A pentagon in the magnetic field B = 1.5

The vertices are (0, 0), (3, 0), (6, 2), (5, 3) and (0, 3). Bound the lowest eigenvalue λ₁ of the continuum (−i∇ − A)², with curl A = B and hard walls.

Bounds, including that on |A|, are rounded outwards (lower ones down, upper ones up). Percentages come from the printed bounds.

The flux is 1.5×14.5/2π = 3.46 quanta. Take A = B(−0.8y + 1.2, 0.2x − 0.5).

corner | A/B | squared
(0, 0) | (1.2, −0.5) | 1.69
(3, 0) | (1.2, 0.1) | 1.45
(6, 2) | (−0.4, 0.7) | 0.65
(5, 3) | (−1.2, 0.5) | 1.69
(0, 3) | (−1.2, −0.5) | 1.69

So |A| ≤ 1.3B, and by the triangle inequality no √λₙ moves faster than 1.3 per unit of B. If the bound so carried for level n exceeds Ritz value n − 1, Lehmann–Goerisch restores tight lower bounds below n. Each step thus spends at least one level. At B = 0, where Lehmann–Goerisch starts the chain from Liu's bound on a higher level, 1.6051 ≤ λ₁ ≤ 1.6053. Each row carries one bound to the next field, checks it against the Ritz value below it, and encloses λ₁ there.

at the old B | new B | carried bound | Ritz | λ₁
λ₂₁ ≥ 22.97 | 0.12 | (√22.97 − 0.156)² ≥ 21.49 | λ₂₀ ≤ 21.24 | 1.608 to 1.609
λ₁₉ ≥ 20.83 | 0.19 | (√20.83 − 0.091)² ≥ 20.00 | λ₁₈ ≤ 19.58 | 1.612 to 1.613
λ₁₈ ≥ 19.42 | 0.21 | (√19.42 − 0.026)² ≥ 19.19 | λ₁₇ ≤ 18.87 | 1.613 to 1.614
λ₁₇ ≥ 18.73 | 0.22 | (√18.73 − 0.013)² ≥ 18.61 | λ₁₆ ≤ 18.31 | 1.614 to 1.615
λ₁₆ ≥ 18.16 | 0.33 | (√18.16 − 0.143)² ≥ 16.96 | λ₁₅ ≤ 16.84 | 1.626 to 1.627
λ₁₅ ≥ 16.68 | 0.35 | (√16.68 − 0.026)² ≥ 16.46 | λ₁₄ ≤ 16.33 | 1.629 to 1.630
λ₁₄ ≥ 16.19 | 0.46 | (√16.19 − 0.143)² ≥ 15.05 | λ₁₃ ≤ 14.87 | 1.646 to 1.647
λ₁₃ ≥ 14.78 | 0.58 | (√14.78 − 0.156)² ≥ 13.60 | λ₁₂ ≤ 13.55 | 1.670 to 1.671
λ₁₂ ≥ 13.43 | 0.63 | (√13.43 − 0.065)² ≥ 12.95 | λ₁₁ ≤ 12.88 | 1.682 to 1.683
λ₁₁ ≥ 12.79 | 0.78 | (√12.79 − 0.195)² ≥ 11.43 | λ₁₀ ≤ 11.39 | 1.723 to 1.724
λ₁₀ ≥ 11.29 | 0.8 | (√11.29 − 0.026)² ≥ 11.11 | λ₉ ≤ 11.07 | 1.729 to 1.730
λ₉ ≥ 10.98 | 0.88 | (√10.98 − 0.104)² ≥ 10.30 | λ₈ ≤ 10.19 | 1.755 to 1.756
λ₈ ≥ 10.16 | 1.11 | (√10.16 − 0.299)² ≥ 8.343 | λ₇ ≤ 8.293 | 1.841 to 1.842
λ₇ ≥ 8.259 | 1.17 | (√8.259 − 0.078)² ≥ 7.816 | λ₆ ≤ 7.781 | 1.867 to 1.868
λ₆ ≥ 7.741 | 1.37 | (√7.741 − 0.26)² ≥ 6.361 | λ₅ ≤ 6.291 | 1.961 to 1.962
λ₅ ≥ 6.283 | 1.46 | (√6.283 − 0.117)² ≥ 5.710 | λ₄ ≤ 5.649 | 2.008 to 2.009
λ₄ ≥ 5.633 | 1.5 | (√5.633 − 0.052)² ≥ 5.388 | λ₃ ≤ 4.104 | 2.02954 to 2.02957

After 17 steps with 656 quintic functions (2.7 s), 2.02954 ≤ λ₁ ≤ 2.02957, a width of 0.0071% of the magnetic shift, which is about 2.02957 − 1.6051 = 0.42447. Also 2.893 ≤ λ₂ ≤ 2.894 and 4.102 ≤ λ₃ ≤ 4.104. The Landau bound λ₁ ≥ B reaches 74% of λ₁, and the diamagnetic bound, which is the field-free 1.6051, reaches 79%. Uncertified, the field-free state has the position covariance C ≈ [0.732, 0.055; 0.055, 0.285], so its shift B² det C/tr C ≈ 0.455 in the best linear gauge is 1.07 times the true one.